Three-index conditions on a few orbitals: the ozonide ion (O₃⁻), (13e, 9o)

The model geometry is C2v, with these bond lengths in Å: O1–O2, O2–O3 1.33. Angle: O1–O2–O3 116°. H is the Coulomb Hamiltonian of 13 electrons in the 9 natural orbitals of a ²B₁ CASSCF/cc-pVDZ solution, with 6 inner orbitals (4 a₁, 2 b₂) kept full. This finite model is defined by its integrals in double precision, and its lower bounds say nothing about the continuum.

Orbitals (C2v labels; main atomic weights):
1 (b₂): nonbonding; O1/O3 2p 93%
2 (a₁): nonbonding; O1/O3 2p 72%, O2 2s 22%
3 (b₁): π(O–O); O2 2p 58%, O1/O3 2p 42%
4 (a₂): nonbonding π; O1/O3 2p 99%
5 (a₁): σ(O–O); O2 2p 55%, O1/O3 2p 41%
6 (b₂): σ(O–O); O1/O3 2p 58%, O2 2p 41%
7 (b₁): π*(O–O); O1/O3 2p 58%, O2 2p 42%
8 (a₁): σ*(O–O); O1/O3 2p 55%, O2 2p 23%
9 (b₂): σ*(O–O); O1/O3 2p 45%, O2 2p 44%

The determinant Φ with occupations |222222100⟩ and unpaired spins up lies at −224.3391 hartree. E is H's lowest doublet eigenvalue, in millihartree (mEh) from there, and −E will be called the correlation energy. On which orbitals must T1 and T2′ be imposed to mend the DQG lower bound?

Energy bounds are rounded outwards (lower ones down, upper ones up). The gaps and percentages that follow come from the printed numbers.

⟨H⟩ is linear in the one- and two-electron density matrices (the moments), so its minimum under conditions that every state obeys is a lower bound, here certified in interval arithmetic. The minimizing moments are called the optimum. With annihilators a, occupations n = a†a and their total N, ⟨B†B⟩ ≥ 0 for any linear combination B of monomials aa (D), a†a† (Q) or a†a (G). For aaa (T1) or a†aa (T2), the three-electron terms cancel in ⟨B†B + BB†⟩ ≥ 0. T2′ is ⟨B†B + CC†⟩ ≥ 0, where C is of type a†aa and B adds single annihilators to it. With S_z = S = 1/2, the sum rules are ⟨X(N↑ − 7)⟩ = ⟨X(N↓ − 6)⟩ = ⟨XS₊⟩ = 0 for X = 1 or a†a.

Full CI (473 ²B₁ functions) gives a state Ψ with the leading weights |222222100⟩ 0.916, |222121210⟩ 0.016, |222211111⟩ 0.011, |221221201⟩ 0.0093, |222112201⟩ 0.0080, |221212210⟩ 0.0078 and occupations 1.993, 1.992, 1.980, 1.970, 1.953, 1.941, 1.047, 0.069, 0.056. Ψ proves E ≤ −138.973 and is numerically exact, so a lower bound's gap to that is its own slack. DQG gives E ≥ −150.81 in 1.9 s, a gap of 11.837 mEh, or 8.5% of the correlation energy.

Restricted to k orbitals, T1 and T2′ are matrices with one row for each operator, or C(2k,3) + 2k C(2k,2) + 2k rows. The DQG optimum, with (uncertified) occupations 1.987, 1.987, 1.977, 1.961, 1.943, 1.934, 1.064, 0.081, 0.066, violates them by over 10⁻⁵ on 0 of the 36 pairs, 3 of the 84 triples and 29 of the 126 quadruples of orbitals. An eigenvalue is the least value of a condition's mean square over B with coefficients of norm 1. Each line below adds the conditions on one of the most violated sets to DQG, or on all sets of a size at once, as separate matrices.
orbitals | rows | lowest eigenvalue | E ≥ | DQG gap closed
{5,6,8} | 116 | −0.00069 | −150.81 | 0%
{3,4,7} | 116 | −0.00035 | −150.80 | 0.1%
{2,5,8} | 116 | −0.00032 | −150.81 | 0%
{5,6,8,9} | 288 | −0.0066 | −150.01 | 6.8%
{2,5,6,8} | 288 | −0.0019 | −150.78 | 0.3%
{1,5,6,8} | 288 | −0.0017 | −150.79 | 0.2%
{3,5,6,8} | 288 | −0.00069 | −150.81 | 0%
all pairs | 1152 | – | −150.81 | 0%

Now grow the best of those quadruples, 5, 6 [σ(O–O)] and 8, 9 [σ*(O–O)], by adding each time the orbital that exposes the lowest eigenvalue. The DQG optimum violates T1 on the set. For B = a₈↓a₆↓a₅↓ (braces are anticommutators), {B†, B} = n₅↓n₆↓n₈↓ + (1−n₅↓)(1−n₆↓)(1−n₈↓) = 1 − n₅↓ − n₆↓ − n₈↓ + n₅↓n₆↓ + n₅↓n₈↓ + n₆↓n₈↓ has the mean 0.0033 in Ψ, but −0.0007 in that optimum.
The DQG optimum violates T2′ on the set. Take B₁ = a†₈↑a₉↓a₅↓ and B₂ = a†₈↑a₈↓a₆↓.
rounded mean of | Ψ | DQG
{B₁†, B₁} = n₅↓(1−n₈↑)n₉↓ + (1−n₅↓)n₈↑(1−n₉↓) = n₈↑ − n₅↓n₈↑ + n₅↓n₉↓ − n₈↑n₉↓ | 0.0198 | 0.0241
{B₂†, B₂} = n₆↓(1−n₈↑)n₈↓ + (1−n₆↓)n₈↑(1−n₈↓) | 0.0120 | 0.0060
{B₁†, B₂} = [(1−n₈↑) + n₈↑]a†₅↓a†₉↓a₈↓a₆↓ = a†₅↓a†₉↓a₈↓a₆↓ | −0.0126 | −0.0144
In the last column the cross term's size exceeds the Cauchy–Schwarz limit √(0.0241×0.0060) = 0.0120. For B = B₁ + 2B₂, ⟨B†B + BB†⟩ = 0.0241 + 4×0.0060 − 4×0.0144 = −0.0095, against 0.0174 in Ψ. With 288 rows on {5,6,8,9} (2.0 s), E ≥ −150.01: 6.8% of the DQG gap is closed.

Adding orbital 1, 2, 3, 4 or 7 would expose an eigenvalue of −0.0021, −0.0022, −0.00081, −0.00023 or −0.00021, so 2 [nonbonding] is next. The previous optimum violates T1 on the enlarged set. Take B₁ = a₉↓a₆↓a₂↓, B₂ = a₉↓a₆↓a₅↓ and B₃ = a₉↓a₈↓a₆↓.
rounded mean of | Ψ | optimum
{B₁†, B₁} = n₂↓n₆↓n₉↓ + (1−n₂↓)(1−n₆↓)(1−n₉↓) = 1 − n₂↓ − n₆↓ − n₉↓ + n₂↓n₆↓ + n₂↓n₉↓ + n₆↓n₉↓ | 0.00965 | 0.00783
{B₂†, B₂} = n₅↓n₆↓n₉↓ + (1−n₅↓)(1−n₆↓)(1−n₉↓) | 0.00342 | 0.00186
{B₃†, B₃} = n₆↓n₈↓n₉↓ + (1−n₆↓)(1−n₈↓)(1−n₉↓) | 0.00114 | 0.00177
{B₁†, B₂} = [n₆↓n₉↓ − (1−n₆↓)(1−n₉↓)]a†₂↓a₅↓ = −(1 − n₆↓ − n₉↓)a†₂↓a₅↓ | 0.00284 | 0.00368
{B₁†, B₃} = −[n₆↓n₉↓ − (1−n₆↓)(1−n₉↓)]a†₂↓a₈↓ = (1 − n₆↓ − n₉↓)a†₂↓a₈↓ | −0.00072 | −0.00168
{B₂†, B₃} = −[n₆↓n₉↓ − (1−n₆↓)(1−n₉↓)]a†₅↓a₈↓ = (1 − n₆↓ − n₉↓)a†₅↓a₈↓ | −0.00039 | −0.00002
For B = B₁ − 2B₂ + B₃, the last column gives ⟨B†B + BB†⟩ = 0.00783 + 4×0.00186 + 0.00177 − 4×0.00368 − 2×0.00168 + 4×0.00002 = −0.00096, against 0.01323 in Ψ.
The previous optimum violates T2′ on the enlarged set. Take B₁ = a†₉↑a₈↓a₆↓, B₂ = a†₆↑a₆↓a₅↓, B₃ = a†₈↑a₈↓a₂↓ and B₄ = a†₈↑a₉↓a₆↓, with {B₂†, B₃} = 0.
rounded mean of | Ψ | optimum
{B₁†, B₁} = n₆↓n₈↓(1−n₉↑) + (1−n₆↓)(1−n₈↓)n₉↑ = n₉↑ + n₆↓n₈↓ − n₆↓n₉↑ − n₈↓n₉↑ | 0.01892 | 0.02011
{B₂†, B₂} = n₅↓(1−n₆↑)n₆↓ + (1−n₅↓)n₆↑(1−n₆↓) | 0.01665 | 0.01901
{B₃†, B₃} = n₂↓(1−n₈↑)n₈↓ + (1−n₂↓)n₈↑(1−n₈↓) | 0.01793 | 0.01881
{B₄†, B₄} = n₆↓(1−n₈↑)n₉↓ + (1−n₆↓)n₈↑(1−n₉↓) | 0.01198 | 0.00967
{B₁†, B₂} = −[n₆↓ + (1−n₆↓)]a†₆↑a†₈↓a₉↑a₅↓ = −a†₆↑a†₈↓a₉↑a₅↓ | 0.00627 | 0.00677
{B₁†, B₃} = −[n₈↓ + (1−n₈↓)]a†₆↓a†₈↑a₉↑a₂↓ = −a†₆↓a†₈↑a₉↑a₂↓ | 0.00036 | 0.00038
{B₁†, B₄} = −[n₆↓ + (1−n₆↓)]a†₈↑a†₈↓a₉↓a₉↑ = −a†₈↑a†₈↓a₉↓a₉↑ | −0.00657 | −0.00787
{B₂†, B₄} = −[n₆↓ + (1−n₆↓)]a†₅↓a†₈↑a₉↓a₆↑ = −a†₅↓a†₈↑a₉↓a₆↑ | 0.00561 | 0.00682
{B₃†, B₄} = [(1−n₈↑) + n₈↑]a†₂↓a†₈↓a₉↓a₆↓ = a†₂↓a†₈↓a₉↓a₆↓ | 0.00350 | 0.00537
For B = 4B₁ − 4B₂ − 2B₃ + 7B₄, the last column gives ⟨B†B + BB†⟩ = 16×0.02011 + 16×0.01901 + 4×0.01881 + 49×0.00967 − 32×0.00677 − 16×0.00038 − 56×0.00787 − 56×0.00682 − 28×0.00537 = −0.02073, against 0.24138 in Ψ. With 580 rows on {2,5,6,8,9} (2.6 s), E ≥ −149.18: 14% of the DQG gap is closed.

Adding orbital 1, 3, 4 or 7 would expose an eigenvalue of −0.0029, −0.00065, −0.00051 or −0.00057, so 1 [nonbonding] is next. The previous optimum violates T1 on the enlarged set. Take B₁ = a₉↓a₂↓a₁↓, B₂ = a₉↓a₅↓a₁↓, B₃ = a₉↓a₆↓a₂↓ and B₄ = a₉↓a₆↓a₅↓.
rounded mean of | Ψ | optimum
{B₁†, B₁} = n₁↓n₂↓n₉↓ + (1−n₁↓)(1−n₂↓)(1−n₉↓) = 1 − n₁↓ − n₂↓ − n₉↓ + n₁↓n₂↓ + n₁↓n₉↓ + n₂↓n₉↓ | 0.02125 | 0.02297
{B₂†, B₂} = n₁↓n₅↓n₉↓ + (1−n₁↓)(1−n₅↓)(1−n₉↓) | 0.01553 | 0.01753
{B₃†, B₃} = n₂↓n₆↓n₉↓ + (1−n₂↓)(1−n₆↓)(1−n₉↓) | 0.00965 | 0.00888
{B₄†, B₄} = n₅↓n₆↓n₉↓ + (1−n₅↓)(1−n₆↓)(1−n₉↓) | 0.00342 | 0.00277
{B₁†, B₂} = [n₁↓n₉↓ − (1−n₁↓)(1−n₉↓)]a†₂↓a₅↓ = −(1 − n₁↓ − n₉↓)a†₂↓a₅↓ | 0.00259 | 0.00298
{B₁†, B₃} = −[n₂↓n₉↓ − (1−n₂↓)(1−n₉↓)]a†₁↓a₆↓ = (1 − n₂↓ − n₉↓)a†₁↓a₆↓ | 0.00382 | 0.00503
{B₁†, B₄} = [n₉↓ + (1−n₉↓)]a†₁↓a†₂↓a₆↓a₅↓ = a†₁↓a†₂↓a₆↓a₅↓ | −0.00006 | −0.00058
{B₂†, B₃} = [n₉↓ + (1−n₉↓)]a†₁↓a†₅↓a₆↓a₂↓ = a†₁↓a†₅↓a₆↓a₂↓ | −0.00054 | −0.00063
{B₂†, B₄} = −[n₅↓n₉↓ − (1−n₅↓)(1−n₉↓)]a†₁↓a₆↓ = (1 − n₅↓ − n₉↓)a†₁↓a₆↓ | 0.00354 | 0.00488
{B₃†, B₄} = [n₆↓n₉↓ − (1−n₆↓)(1−n₉↓)]a†₂↓a₅↓ = −(1 − n₆↓ − n₉↓)a†₂↓a₅↓ | 0.00284 | 0.00338
For B = B₁ − 2B₂ − 2B₃ + 5B₄, the last column gives ⟨B†B + BB†⟩ = 0.02297 + 4×0.01753 + 4×0.00888 + 25×0.00277 − 4×0.00298 − 4×0.00503 − 10×0.00058 − 8×0.00063 − 20×0.00488 − 20×0.00338 = −0.01022, against 0.04931 in Ψ.
The previous optimum violates T2′ on the enlarged set. Take B₁ = a†₅↓a₈↑a₆↑, B₂ = a†₆↓a₉↑a₆↑, B₃ = a†₁↓a₉↑a₆↑ and B₄ = a†₈↓a₉↑a₈↑.
rounded mean of | Ψ | optimum
{B₁†, B₁} = (1−n₅↓)n₆↑n₈↑ + n₅↓(1−n₆↑)(1−n₈↑) = n₅↓ − n₅↓n₆↑ − n₅↓n₈↑ + n₆↑n₈↑ | 0.018900 | 0.022306
{B₂†, B₂} = n₆↑(1−n₆↓)n₉↑ + (1−n₆↑)n₆↓(1−n₉↑) | 0.015031 | 0.017502
{B₃†, B₃} = (1−n₁↓)n₆↑n₉↑ + n₁↓(1−n₆↑)(1−n₉↑) | 0.015059 | 0.016050
{B₄†, B₄} = n₈↑(1−n₈↓)n₉↑ + (1−n₈↑)n₈↓(1−n₉↑) | 0.013067 | 0.014024
{B₁†, B₂} = −[n₆↑ + (1−n₆↑)]a†₆↓a†₈↑a₉↑a₅↓ = −a†₆↓a†₈↑a₉↑a₅↓ | 0.007366 | 0.008227
{B₁†, B₃} = −[n₆↑ + (1−n₆↑)]a†₁↓a†₈↑a₉↑a₅↓ = −a†₁↓a†₈↑a₉↑a₅↓ | 0.000670 | 0.001800
{B₁†, B₄} = −[n₈↑ + (1−n₈↑)]a†₆↑a†₈↓a₉↑a₅↓ = −a†₆↑a†₈↓a₉↑a₅↓ | 0.006273 | 0.006904
{B₂†, B₃} = −[n₆↑n₉↑ − (1−n₆↑)(1−n₉↑)]a†₁↓a₆↓ = (1 − n₆↑ − n₉↑)a†₁↓a₆↓ | 0.001123 | 0.002081
{B₂†, B₄} = [n₉↑ + (1−n₉↑)]a†₆↑a†₈↓a₈↑a₆↓ = a†₆↑a†₈↓a₈↑a₆↓ | −0.007495 | −0.009450
{B₃†, B₄} = [n₉↑ + (1−n₉↑)]a†₆↑a†₈↓a₈↑a₁↓ = a†₆↑a†₈↓a₈↑a₁↓ | 0.003318 | 0.005064
For B = 5B₁ − 7B₂ + 3B₃ − 8B₄, the last column gives ⟨B†B + BB†⟩ = 25×0.022306 + 49×0.017502 + 9×0.016050 + 64×0.014024 − 70×0.008227 + 30×0.001800 − 80×0.006904 − 42×0.002081 − 112×0.009450 − 48×0.005064 = −0.005850, against 0.137608 in Ψ. With 1,024 rows on {1,2,5,6,8,9} (4.8 s), E ≥ −147.69: 26% of the DQG gap is closed.

Adding orbital 3, 4 or 7 would expose an eigenvalue of −0.00088, −0.00066 or −0.00060, so 3 [π(O–O)] is next. With 1,652 rows on {1,2,3,5,6,8,9} (6.6 s), E ≥ −147.38: 29% of the DQG gap is closed.

Adding orbital 4 or 7 would expose an eigenvalue of −0.0025 or −0.0026, so 7 [π*(O–O)] is next. With 2,496 rows on {1,2,3,5,6,7,8,9} (13 s), E ≥ −145.45: 45% of the DQG gap is closed.

Orbital 4 [nonbonding π] comes last. With 3,588 rows on {1,2,3,4,5,6,7,8,9} (26 s), E ≥ −140.792: 85% of the DQG gap is closed, and 1.819 mEh (1.3% of the correlation energy) is left.

So 8 of the 9 orbitals, with 70% of the rows, bring 54% of what all 9 gain.